Choosing N-representability conditions beyond P, Q and G: one C=C bond and one C–N σ bond of the cation C=C(N)N[NH3+] with its C2–N3 bond stretched to 2.45 Å

The cation C₂H₈N₃⁺ (SMILES C=C(N)N[NH3+], with its heavy atoms numbered from the left), with its C2–N3 bond stretched from 1.37 to 2.45 Å. Bond lengths in Å: C1–C2 1.33. We keep 6 electrons in 6 localized RHF/6-31G orbitals, and freeze the other 34. Filled in the mean field: 1 = σ(C2–N3), 2 = σ(C1–C2), 3 = π(C1–C2). Empty: 4 = π*(C1–C2), 5 = σ*(C2–N3), 6 = σ*(C1–C2).

H = Σ h_pq E_pq + ½ Σ (pq|rs)(E_pq E_rs − δ_qr E_ps), where E_pq = a_p†a_q + b_p†b_q, and a and b annihilate up and down electrons. Our bounds are for this finite model, defined by these rounded integrals, with h_pq = h_qp, (pq|rs) = (qp|rs) = (rs|pq) and all others zero. Repulsion integrals under 12 were replaced by their mean field. All energies are in millihartree.
h11 = −2321, h22 = −3476, h33 = −2572, h44 = −2343, h55 = −2049, h66 = −2152, h12 = −86, h13 = 10, h15 = −471, h16 = 82, h25 = 34, h26 = 137, h34 = 184, h35 = −25, h45 = −7, h46 = −19, h56 = 51
(11|11) = 473, (11|22) = 341, (11|33) = 305, (11|44) = 332, (11|55) = 471, (11|66) = 342, (22|22) = 753, (22|33) = 515, (22|44) = 514, (22|55) = 329, (22|66) = 678, (33|33) = 454, (33|44) = 461, (33|55) = 291, (33|66) = 499, (44|44) = 493, (44|55) = 317, (44|66) = 519, (55|55) = 519, (55|66) = 331, (66|66) = 663
(12|12) = 15, (13|13) = 15, (14|14) = 22, (15|15) = 180, (16|16) = 16, (23|23) = 66, (24|24) = 27, (25|25) = 16, (26|26) = 142, (34|34) = 139, (36|36) = 28, (45|45) = 17, (46|46) = 41, (56|56) = 16
(11|12) = 20, (11|15) = 30, (11|25) = 22, (11|26) = −61, (11|34) = −86, (22|15) = 127, (22|16) = −32, (22|25) = −34, (22|26) = −14, (22|34) = −14, (22|35) = 13, (33|15) = 100, (33|16) = −18, (33|25) = −14, (44|15) = 118, (44|16) = −14, (44|26) = −14, (44|34) = −17, (55|12) = 13, (55|15) = −31, (55|25) = 21, (55|26) = −59, (55|34) = −78, (66|15) = 129, (66|16) = −25, (66|25) = −28, (66|35) = 12
(12|15) = 16, (12|25) = 13, (12|26) = −18, (12|34) = −18, (13|14) = −17, (13|45) = −14, (14|23) = −20, (14|35) = −13, (14|45) = 18, (14|46) = −14, (15|26) = −40, (15|34) = −48, (16|26) = −12, (16|34) = −13, (16|56) = 14, (23|45) = −14, (23|46) = 47, (24|36) = 26, (25|34) = −13, (26|34) = 107, (26|56) = −16, (34|56) = −15

How cheaply can we bound the energy E of the lowest singlet to within 2? The variational 2-RDM (two-electron reduced density matrix) lower bound, or bootstrap, is a semidefinite program. Its unknowns are the one- and two-body moments (expectation values), and it minimizes ⟨H⟩ under conditions that the true state meets. The moments that it finds, the minimizer, need not be those of any state. They can be taken real, and averaged over spin rotations. We start with the sum rules ⟨N⟩ = 6, ⟨E_pq N⟩ = 6⟨E_pq⟩ and ⟨S²⟩ = 0, and with ⟨O†O⟩ ≥ 0 for every O that removes two electrons (the P condition), adds two (Q) or moves one (G). At each step we try further conditions, going on to larger ones, up to a limit, if none gains much. We shortlist them by their results, and from that list keep the cheapest that meets the target, or else the cheapest that gains at least three quarters as much as the best.

For orbital 1, say, α1 = a1†a1, β1 = b1†b1, α1′ = 1 − α1, n1 = E11, m1 = 2 − n1, S1 is its spin, and z1, s1 and d1 project on zero, single and double occupation. A configuration lists the number of electrons in each orbital. The upper bound comes from a truncated configuration-interaction (CI) trial state, here multireference CISD (up to two electrons moved from 222000 or 022020), at −10721.53. Its main configurations, with their weights rounded down, are 222000 85.5%, 022020 8.9%, 220200 2.6%, 121110 0.91%, 211101 0.65%, 020220 0.32%. We build several such states with the help of full CI, which is affordable here, and pick one with a small error. Full CI also guides the search, by showing how much is left to gain. Numbers are computed in floating point unless they are called proved. Proved bounds are rounded outwards. Unproved energies and gains can be off by 1 in their last digit, as we round them so that they add up. Working uses the printed numbers, an expectation value given without working uses the unrounded moments, and a 0 may be a small number rounded.

Step 1. P, Q and G give −10731.74, which leaves a gap of 10.21. We show a few of the moments, rounded, in units of 10⁻⁴. We mostly pick ones that differ a lot from the trial state's, or that a test below depends on.
moment | meaning | trial state | minimizer
d6 | σ*(C1–C2) doubly occupied | 26 | 44
m3 | holes in π(C1–C2) | 788 | 995
m1m3 | holes in σ(C2–N3) times holes in π(C1–C2) | 242 | 529
m3n5 | holes in π(C1–C2) times electrons in σ*(C2–N3) | 249 | 555
S4·S6 | spin correlation of π*(C1–C2) and σ*(C1–C2) | −34 | −60
E43² | a pair from π(C1–C2) to π*(C1–C2) | −3369 | −3782
E31E54 | electrons from σ(C2–N3) to π(C1–C2) and from π*(C1–C2) to σ*(C2–N3) | 870 | 1207
Against the trial state, the minimizer changes the terms of H that move no electrons by +13.6. Among the others, it saves most on moving a pair from π(C1–C2) to π*(C1–C2) (−5.7), then two electrons from σ(C1–C2) and π(C1–C2) to π*(C1–C2) and σ*(C1–C2) (−4.0), then a pair from σ(C1–C2) to σ*(C1–C2) (−3.5).
With K = n4 + n5 + n6 electrons excited, ⟨K(K − 1)⟩/⟨K⟩ would be 1 for double excitations alone. It is 1.11 in the trial state and 1.42 in the minimizer, whose excitations come in larger bunches.

To find the numbered tests, we scan thousands of simple inequalities at the minimizer, and pick a few that it breaks, favouring short ones with a large estimated gain. For contrast, we sometimes add one that it meets.

(1) The spin of σ*(C1–C2) can't pair fully with σ(C1–C2) and π*(C1–C2) at once. They have spin j ≤ 1, and its product with a spin ½ is at least −(j + 1)/2. So S6·(S2 + S4) ≥ −s6.
⟨s6 + S2·S6 + S4·S6⟩ = 80 + (−44) + (−60) = −24, which is impossible. The trial state gives 7.4. Mixing in 24/31.4 ≈ 76% of the trial state would repair it, so alone it can close at most that much of the gap.

(2) Let T = S1 + S2 + S3, the spin of σ(C2–N3), σ(C1–C2) and π(C1–C2), and X = s3 − s1 − s2. If just 3 is singly occupied, X = 1 and a spin is left over, so T² ≥ ¾. Otherwise X ≤ 0. So T² ≥ ¾X.
⟨T² − ¾X⟩ = ⟨(3/2) s1 + (3/2) s2 + 2 S1·S2 + 2 S1·S3 + 2 S2·S3⟩ = (3/2)(81) + (3/2)(78) + 2(17) + 2(−54) + 2(−55) = 54.5, so it holds. The trial state gives 120.

Erdahl's T2 condition is ⟨O†O + OO†⟩ ≥ 0 for any sum O of products of a creator followed by two annihilators. The three-body terms cancel.
(3) This tests the amplitude for moving two electrons from σ(C2–N3) and π*(C1–C2) to π(C1–C2) and σ*(C2–N3) with the T2 operators u = E31a5, v = E45a5 and w = E31a1, writing (u,v) for ⟨u†v + vu†⟩.
(u,u) = ⟨m1 − ½ m1m3 − ½ m1n5 + ½ m3n5 − 2 S1·S3⟩ = 2085 − ½(529) − ½(4094) + ½(555) − 2(−54) = 159
(v,v) = ⟨½ n4 + d5 − ½ n4n5⟩ = ½(974) + 1003 − ½(544) = 1218
(w,w) = ⟨½ m3 + z1 − ½ m1m3⟩ = ½(995) + 1002 − ½(529) = 1235
(u,v) = ⟨½ E31E54⟩ = ½(1207) = 603.5
(u,w) = ⟨−½ E51m1 + ½ E51m3 − ½ E53E31⟩ = −½(291) + ½(−115) − ½(11) = −208.5
(v,w) = 0
For O = 6u − 3v + w, (O,O) = 36(159) + 9(1218) + 1235 − 36(603.5) + 12(−208.5) − 6(0) = −6307, which is impossible. The trial state gives 2314. So alone it can close at most 6307/8621 ≈ 73% of the gap.

T1 is like T2, but for products of three annihilators. T2′ extends T2 by letting each of its two squares add its own single annihilators, on any of the same orbitals, to O. Braces limit O to some orbitals. Three sets in braces give the orbitals for each of O's three factors. Doublet or quartet limits O to that spin. We can ask that a few orbitals have a positive reduced density matrix, with only the electron numbers and spins that the other orbitals can complete. Its higher moments are new unknowns, shared with any other condition on those orbitals.
A condition's cost is its number of Lagrange multipliers: one for an equation or inequality, and r(r + 1)/2 for each spin block with r rows, which makes 2034 for P, Q and G. Its least eigenvalue is that of its matrix at the current minimizer, in the moments' units, with a row for each distinct product of operators. Its gain is the rise in the bound when we add it and solve again. A density matrix has a row for each allowed state. Higher moments are chosen to make the least eigenvalue as large as possible, even where kept conditions share them.
To search for good orbitals for a type of condition, we estimate the gains of many choices, solve with up to three of the most promising, and list the best. Other candidates may just take the orbitals of a numbered test. In all we solve with 18 conditions, and list 10.
condition | cost | least eigenvalue | gain
(3) alone | 1 | – | 0.94
(1) alone | 1 | – | 0.26
quartet T1 on {1,2,3,4,5} | 55 | −14 | 0.68
(2) for every choice of orbitals | 60 | – | 0.00
quartet T2 on {1,2,3,4}†{1,5}{4,5} | 78 | −73 | 2.08
T2′ on {2,4} | 81 | −18 | 0.08
density matrix of {2,4,6} | 105 | −1.6 | 0.61
doublet T1 on {1,3,4,5} | 210 | −91 | 2.57
density matrices of all pairs | 225 | −7.0 | 0.22
T2′ on {1,3,4}†{1}{1,4,5} | 297 | −77 | 1.92
We keep quartet T2 on {1,2,3,4}†{1,5}{4,5}, and the gap falls to 8.13.

Step 2.
moment | meaning | trial state | minimizer
m2n6 | holes in σ(C1–C2) times electrons in σ*(C1–C2) | 171 | 260
m3n5 | holes in π(C1–C2) times electrons in σ*(C2–N3) | 249 | 508
S2·S4 | spin correlation of σ(C1–C2) and π*(C1–C2) | 18 | 36
E53² | a pair from π(C1–C2) to σ*(C2–N3) | 95 | 942
E42E63 | electrons from σ(C1–C2) to π*(C1–C2) and from π(C1–C2) to σ*(C1–C2) | 76 | −134
⟨K(K − 1)⟩/⟨K⟩ is 1.35, against 1.11 in the trial state.

(4) The spin of π*(C1–C2) can couple to σ(C1–C2) only while that holds one electron, and S2·S4 is −¾ in a singlet and ¼ in a triplet. So S2·S4 ≤ ¼ s2.
⟨¼ s2 − S2·S4⟩ = ¼(73) − 36 = −17.75, which is impossible. The trial state gives 3.3. So alone it can close at most 17.75/21.05 ≈ 84% of the gap.

(5) This tests the amplitude for moving a pair from σ(C2–N3) to σ*(C2–N3) with the T2 operators u = b3†a1a5, v = b1†a3a5 and w = b5†a1a3.
(u,u) = ⟨α1β3′α5 + α1′β3α5′⟩ = ⟨½ m1 − ¼ m1m3 − ¼ m1n5 + ¼ m3n5 + ⅓ S1·S3 + ⅓ S1·S5 + ⅓ S3·S5⟩ = 1
(v,v) = ⟨β1′α3α5 + β1α3′α5′⟩ = ⟨½ m3 − ¼ m1m3 + ¼ m1n5 − ¼ m3n5 + ⅓ S1·S3 + ⅓ S1·S5 + ⅓ S3·S5⟩ = 1206
(w,w) = ⟨α1α3β5′ + α1′α3′β5⟩ = ⟨1 − ½ m1 − ½ m3 − ½ n5 + ¼ m1m3 + ¼ m1n5 + ¼ m3n5 + ⅓ S1·S3 + ⅓ S1·S5 + ⅓ S3·S5⟩ = 8614
(u,v) = ⟨−a3†b3†b1a1⟩ = ⟨−½ E31²⟩ = 93
(u,w) = ⟨−a5†b5†b3a3⟩ = ⟨−½ E53²⟩ = −471
(v,w) = ⟨a5†b5†b1a1⟩ = ⟨½ E51²⟩ = −2909
For O = 10u + 2v + w, (O,O) = 100(1) + 4(1206) + 8614 + 40(93) + 20(−471) + 4(−2909) = −3798, which is impossible. The trial state gives 1548. So alone it can close at most 3798/5346 ≈ 71% of the gap.

(6) This tests the amplitude for moving a pair from π*(C1–C2) to σ*(C1–C2) with the T2 operators u = E42a6, v = E62a4 and w = E64a2.
(u,u) = ⟨n6 + ½ m2n4 − ½ m2n6 − ½ n4n6 − 2 S2·S4⟩ = −25, which is already impossible
(v,v) = ⟨n4 − ½ m2n4 + ½ m2n6 − ½ n4n6 − 2 S2·S6⟩ = 977
(w,w) = ⟨n4 − ½ m2n4 + ½ m2n6 − ½ n4n6 − 2 S4·S6⟩ = 991
(u,v) = ⟨−½ E64²⟩ = −53
(u,w) = ⟨−½ E64²⟩ = −53
(v,w) = ⟨−½ n4 + ¼ m2n4 − ¼ m2n6 + ¼ n4n6 − S2·S4 + S2·S6 + S4·S6⟩ = −575
For O = 8u + v + w, (O,O) = 64(−25) + 977 + 991 + 16(−53) + 16(−53) + 2(−575) = −2478, which is impossible. The trial state gives 850. So alone it can close at most 2478/3328 ≈ 74% of the gap.

We solve with 28 conditions, and list 12. From a long list like this one we also drop some at random, but never the best of all.
condition | cost | least eigenvalue | gain
(4) alone | 1 | – | 0.18
(5) alone | 1 | – | 0.34
(6) alone | 1 | – | 0.20
density matrix of {2,4} | 15 | −8.9 | 0.18
(6) for every choice of orbitals | 120 | – | 0.26
(5) for every choice of orbitals | 120 | – | 0.34
quartet T1 | 210 | −24 | 1.03
doublet T1 on {1,3,4,5} | 210 | −54 | 0.86
T1 on {1,2,5,6} | 220 | −38 | 1.10
quartet T2 on {1,2,3,5}†{1,4,5}{3,4,5} | 300 | −53 | 1.03
T2′ on {1,3,5} | 606 | −55 | 0.42
quartet T2 on {1,3,4,5}†{1,3,4}{2,3,4,5} | 666 | −60 | 1.86
We keep quartet T2 on {1,3,4,5}†{1,3,4}{2,3,4,5}, and the gap falls to 6.27.

Step 3.
moment | meaning | trial state | minimizer
m3 | holes in π(C1–C2) | 788 | 933
z2 | σ(C1–C2) empty | 25 | 45
S2·S4 | spin correlation of σ(C1–C2) and π*(C1–C2) | 18 | 34
S4·S5 | spin correlation of π*(C1–C2) and σ*(C2–N3) | −67 | −111
E42E63 | electrons from σ(C1–C2) to π*(C1–C2) and from π(C1–C2) to σ*(C1–C2) | 76 | −95

(7) W = 3 S2·S6 − 5 S2·S4 vanishes unless σ(C1–C2) has an unpaired electron. If only orbital 6 has one too, W ≥ −9/4, and if only 4 has, W ≥ −5/4. If both have, W is −½ in the quartet and −3 or 4 in the doublets. So W ≥ −3 s2.
⟨3 s2 + 3 S2·S6 − 5 S2·S4⟩ = 3(82) + 3(−44) − 5(34) = −56, which is impossible. The trial state gives 43. So alone it can close at most 56/99 ≈ 57% of the gap.

We solve with 16 conditions, and list 8.
condition | cost | least eigenvalue | gain
(7) alone | 1 | – | 0.04
density matrix of {2,4,6} | 105 | −1.7 | 0.34
quartet T1 | 210 | −17 | 1.10
T1 on {1,2,5,6} | 220 | −28 | 0.49
doublet T1 on {2,4}{2,3,4}{4,5,6} | 231 | −18 | 0.45
T2′ on {2,4,6} | 606 | −18 | 0.25
quartet T2 on {1,3,5,6}†{3,5,6}{2,4,5,6} | 666 | −18 | 0.95
T2′ on {3,4,5,6}†{2,4}{4,6} | 819 | −18 | 0.43
We keep quartet T1, and the gap falls to 5.17.

Step 4.
moment | meaning | trial state | minimizer
m3 | holes in π(C1–C2) | 788 | 904
n4 | electrons in π*(C1–C2) | 786 | 905
n4n6 | electrons in π*(C1–C2) times electrons in σ*(C1–C2) | 76 | 146
S3·S6 | spin correlation of π(C1–C2) and σ*(C1–C2) | 18 | 26
E42E63 | electrons from σ(C1–C2) to π*(C1–C2) and from π(C1–C2) to σ*(C1–C2) | 76 | −152
Against the trial state, the minimizer changes the terms of H that move no electrons by +9.1. Among the others, it saves most on moving two electrons from σ(C1–C2) and π(C1–C2) to π*(C1–C2) and σ*(C1–C2) (−3.9), then a pair from σ(C1–C2) to σ*(C1–C2) (−2.5), then a pair from π(C1–C2) to π*(C1–C2) (−2.3).

(8) This tests the amplitude for moving an electron from σ*(C2–N3) to σ*(C1–C2) with the T2 operators u = E42a6 and v = E42a5.
(u,u) = ⟨n6 + ½ m2n4 − ½ m2n6 − ½ n4n6 − 2 S2·S4⟩ = 162 + ½(165) − ½(241) − ½(146) − 2(35) = −19, which is already impossible
(v,v) = ⟨n5 + ½ m2n4 − ½ m2n5 − ½ n4n5 − 2 S2·S4⟩ = 2099 + ½(165) − ½(150) − ½(280) − 2(35) = 1896.5
(u,v) = ⟨E65 − ½ E65m2 − ½ E65n4⟩ = −115 − ½(−13) − ½(−25) = −96
For O = 16u + v, (O,O) = 256(−19) + 1896.5 + 32(−96) = −6039.5, which is impossible. The trial state gives 3743. So alone it can close at most 6039.5/9782.5 ≈ 62% of the gap.

(9) The spin of π(C1–C2) can couple to σ*(C1–C2) only while that holds one electron. So S3·S6 ≤ ¼ s6.
⟨¼ s6 − S3·S6⟩ = ¼(80) − 26 = −6, which is impossible. The trial state gives 2.9. So alone it can close at most 6/8.9 ≈ 67% of the gap.

We solve with 24 conditions, and list 12.
condition | cost | least eigenvalue | gain
(9) alone | 1 | – | 0.02
(8) alone | 1 | – | 0.08
T2 on {4}†{2}{5,6} | 13 | −12 | 0.08
(9) for every choice of orbitals | 30 | – | 0.05
T2 on {3,4}†{1,5,6}{2,5,6} | 484 | −27 | 0.47
T2′ on {2,4,6} | 606 | −14 | 0.10
T2′ on {3,4}†{1,2}{1,5,6} | 650 | −24 | 0.32
quartet T2 on {1,3,5,6}†{3,5,6}{2,4,5,6} | 666 | −18 | 0.33
doublet T1 on {3,4}{1,2,3}{1,2,4,5,6} | 820 | −28 | 0.97
quartet T2 on {1,3,5,6}†{2,4,5,6}{3,4,5,6} | 820 | −20 | 0.37
density matrix of {2,3,4,6} | 860 | −0.73 | 1.10
T1 on {1,2,4,5,6} | 875 | −29 | 0.80
We keep doublet T1 on {3,4}{1,2,3}{1,2,4,5,6}, and the gap falls to 4.20.

Step 5.
moment | meaning | trial state | minimizer
d6 | σ*(C1–C2) doubly occupied | 26 | 36
m3 | holes in π(C1–C2) | 788 | 911
n4 | electrons in π*(C1–C2) | 786 | 899
m2n6 | holes in σ(C1–C2) times electrons in σ*(C1–C2) | 171 | 220
E43² | a pair from π(C1–C2) to π*(C1–C2) | −3369 | −3569

(10) This tests the amplitude for moving an electron from σ*(C2–N3) to σ*(C1–C2) with the T2 operators u = b6†a4a6, v = b2†a2a4, w = b1†a3a6 and x = b5†a4a6.
(u,u) = ⟨α4α6β6′ + α4′α6′β6⟩ = ⟨½ n6 − d6 + ⅔ S4·S6⟩ = 10
(v,v) = ⟨α2β2′α4 + α2′β2α4′⟩ = ⟨½ m2 − z2 + ⅔ S2·S4⟩ = 69
(w,w) = ⟨β1′α3α6 + β1α3′α6′⟩ = ⟨½ m3 − ¼ m1m3 + ¼ m1n6 − ¼ m3n6 + ⅓ S1·S3 + ⅓ S1·S6 + ⅓ S3·S6⟩ = 360
(x,x) = ⟨α4β5′α6 + α4′β5α6′⟩ = ⟨½ n5 − ¼ n4n5 + ¼ n4n6 − ¼ n5n6 + ⅓ S4·S5 + ⅓ S4·S6 + ⅓ S5·S6⟩ = 928
(u,v) = ⟨a2†b6†b2a6⟩ = ⟨−⅔ S2·S6⟩ = 30
(u,w) = ⟨−a3†b6†b1a4⟩ = ⟨−⅙ E31E64 − ⅓ E61E34⟩ = 23
(u,x) = ⟨b6†b5 − b6†b5α4 − b6†b5α6⟩ = ⟨½ E65 − ½ E65n6 − ⅓ E65n4 − ⅙ E45E64⟩ = −44
(v,w) = 0
(v,x) = ⟨a6†b2†b5a2⟩ = ⟨−⅙ E65m2 + ⅓ E62E25⟩ = −10
(w,x) = ⟨−a3†b5†b1a4⟩ = ⟨−⅙ E31E54 − ⅓ E51E34⟩ = −38
For O = 19u − 8v − w + x, (O,O) = 361(10) + 64(69) + 360 + 928 − 304(30) − 38(23) + 38(−44) + 16(0) − 16(−10) − 2(−38) = −2116, which is impossible. The trial state gives 1274.

(11) This tests the amplitude for moving a pair from π*(C1–C2) to σ*(C1–C2) with the T2 operators u = E42a6, v = E62a4, w = E64a2 and x = E42a5.
(u,u) = ⟨n6 + ½ m2n4 − ½ m2n6 − ½ n4n6 − 2 S2·S4⟩ = 3
(v,v) = ⟨n4 − ½ m2n4 + ½ m2n6 − ½ n4n6 − 2 S2·S6⟩ = 981
(w,w) = ⟨n4 − ½ m2n4 + ½ m2n6 − ½ n4n6 − 2 S4·S6⟩ = 980
(x,x) = ⟨n5 + ½ m2n4 − ½ m2n5 − ½ n4n5 − 2 S2·S4⟩ = 1885
(u,v) = ⟨−½ E64²⟩ = −33
(u,w) = ⟨−½ E64²⟩ = −33
(u,x) = ⟨E65 − ½ E65m2 − ½ E65n4⟩ = −91
(v,w) = ⟨−½ n4 + ¼ m2n4 − ¼ m2n6 + ¼ n4n6 − S2·S4 + S2·S6 + S4·S6⟩ = −558
(v,x) = ⟨−½ E54E64⟩ = −4
(w,x) = ⟨−½ E54E64⟩ = −4
For O = 20u + 2v + 2w + x, (O,O) = 400(3) + 4(981) + 4(980) + 1885 + 80(−33) + 80(−33) + 40(−91) + 8(−558) + 4(−4) + 4(−4) = −2487, which is impossible. The trial state gives 3763.

We solve with 17 conditions, and list 9.
condition | cost | least eigenvalue | gain
(11) with any coefficients | 10 | −6.1 | 0.03
T2′ on {2,4,6} | 606 | −2.9 | 0.03
T2 on {1,2,5,6}†{2,6}{3,4} | 664 | −7.1 | 0.15
density matrix of {2,4,5,6} | 860 | −0.31 | 0.26
T2′ on {1,4,5,6}†{2,3}{1,2,3,5} | 2040 | −11 | 0.44
all of T1 | 2695 | −31 | 1.12
T2′ on {1,2,5,6} | 2928 | −31 | 0.37
T2 on {1,2,5,6}†{1,4,5}{1,2,4,5,6} | 4236 | −22 | 0.31
T2′ on {1,3,4,6}†{5,6}{1,2,3,4,6} | 4582 | −8.9 | 0.23
We keep all of T1, and the gap falls to 3.08.

Step 6.
moment | meaning | trial state | minimizer
m3 | holes in π(C1–C2) | 788 | 878
n4 | electrons in π*(C1–C2) | 786 | 873
m3n4 | holes in π(C1–C2) times electrons in π*(C1–C2) | 1382 | 1537
E43² | a pair from π(C1–C2) to π*(C1–C2) | −3369 | −3546
E62E43 | electrons from σ(C1–C2) to σ*(C1–C2) and from π(C1–C2) to π*(C1–C2) | −1476 | −1564

We solve with 10 conditions, and list 8.
condition | cost | least eigenvalue | gain
density matrices of {1,3,4,5} and {1,3,4,6} | 1720 | −0.31 | 0.13
T2′ on {1,4,5,6}†{2,3}{1,2,3,5} | 2040 | −6.2 | 0.24
T2′ on {1,3,4,5} | 2928 | −4.7 | 0.01
quartet T2 | 4095 | −6.0 | 0.20
T2′ on {1,2,3,4,5} | 10455 | −15 | 0.18
T2 on {1,2,3,4,5}†{3,4,5}{1,2,3,4,5,6} | 11010 | −11 | 0.24
all of T2 | 27531 | −19 | 1.27
all of T2′ | 30201 | −28 | 1.27
We keep all of T2, and the gap falls to 1.81.

These six additions cost 32000, and meet the target. Leaving out each addition in turn would lose 0.00, 0.00, 0.00, 0.00, 0.02 and 1.27. So all of T1, the costliest that the target can spare, could now be dropped, which would save 2695 and leave a gap of 1.83. For comparison, P, Q and G would leave 3.08 with all of T1 at a cost of 2695, or 1.83 with all of T2′ at a cost of 30201.

For the conditions that we kept, the Lagrange multipliers write H as a constant plus terms with nonnegative expectation values (a sum-of-squares certificate, too long to print). Rounding them and the trial state, checking in exact arithmetic and rounding the result outwards proves −10723.34 ≤ E ≤ −10721.52.
Evaluating the certificate in the trial state shows where the remaining gap is, rounded so as to add up: 0.01 in P, 0.05 in Q, 0.42 in G, 0.01 in all of T1 and 1.32 in all of T2. The other conditions have under 0.01 each. Full CI gives −10723.04, so 1.51 of the gap is the trial state's own error.